Temple and Schur bounds for Fe₃ as a sulfide-bridged linear trimer

All 3 sites are Fe²⁺ (s = 2). H = Σ J Sᵢ·Sⱼ over 3 bonds (model values, cm⁻¹):
J = 150 on 1–2
J = 130 on 2–3
J = 55 on 1–3
Bound E(S), the lowest energy of total spin S, and find the ground state's spin.

Bounds are rounded outwards (lower ones down, upper ones up), and the squared elements w and the terms of Schur's sum are rounded up. Errors and differences come from the printed numbers.

With S(…) summing spins, H is H₀ = 55 S₁·S₃ + 130 S(1,3)·S₂ plus V = 20 S₁·S₂. If S(1,3) has spin a, H₀ has Kambe's levels ε = −37.5 a(a+1) + 65 S(S+1) − 720. Also 20 S₁·S₂ ≥ −20×2×(2 + 1) = −120.

By Weyl, a sector's nth level is at least its nth ε − 120; ρ is this bound for n = 2. Its first Kambe state has ⟨H⟩ = η ≥ E, where each bond of V adds J × projection factors × the dot product of the groups it joins. V's squared elements w to other states follow from 6j symbols, and only nonzero ones are listed. Temple gives E ≥ η − Σw/(ρ − η) if η < ρ. The Schur complement gives E ≥ L if L < ρ and Σ w/(ε − 120 − L) ≤ η − L.

S = 2, 5 multiplets: a = 4 at ε = −1080, 3 at −780, 2 at −555, 1 at −405, …
  η = −1080 + 20×(1/2)×(−10) = −1180, and ρ = −900.
  To a = 3 at −780: w = 20²×9/7 < 514.3
  Temple: E ≥ −1180 − 514.3/280 ≥ −1181.84.
  Schur: L = −1181.83 works, as 514.3/281.83 ≤ 1.825 ≤ 1.83.

S = 1, 3 multiplets: a = 3 at ε = −1040, 2 at −815, 1 at −665.
  η = −1040 + 20×(1/2)×(−8) = −1120, and ρ = −935.
  To a = 2 at −815: w = 20²×8/5 = 640
  Temple: E ≥ −1120 − 640/185 ≥ −1123.46.
  Schur: L = −1123.4 works, as 640/188.4 ≤ 3.398 ≤ 3.4.

Diagonalization certifies −1181.51823 ≤ E(2) ≤ −1181.51822. Errors from that upper end, relative to η − E ≈ −1180 + 1181.51822 = 1.51822, with Schur and Ritz keeping the lowest Kambe states exactly:
  Weyl: ≥ −1200 (1217%)
  Temple: ≥ −1181.84 (21%)
  1 state: ≥ −1181.83 (21%), ≤ −1180 (100%)
  2 states: ≥ −1181.5204 (0.14%), ≤ −1181.505 (0.87%)
  3 states: ≥ −1181.51824 (<0.01%), ≤ −1181.51814 (<0.01%)
Second-order perturbation theory, −1180 − 514.3/300 ≈ −1181.71, is too low by 13% of η − E.

For other spins Weyl gives E(0) ≥ −1065 from a = 2, E(3) ≥ −810 from a = 4, E(4) ≥ −290 from a = 4, and no less for the rest. So S = 2 is lowest, by between −1123.4 + 1181.51822 = 58.11822 and −1120 + 1181.51823 = 61.51823 cm⁻¹.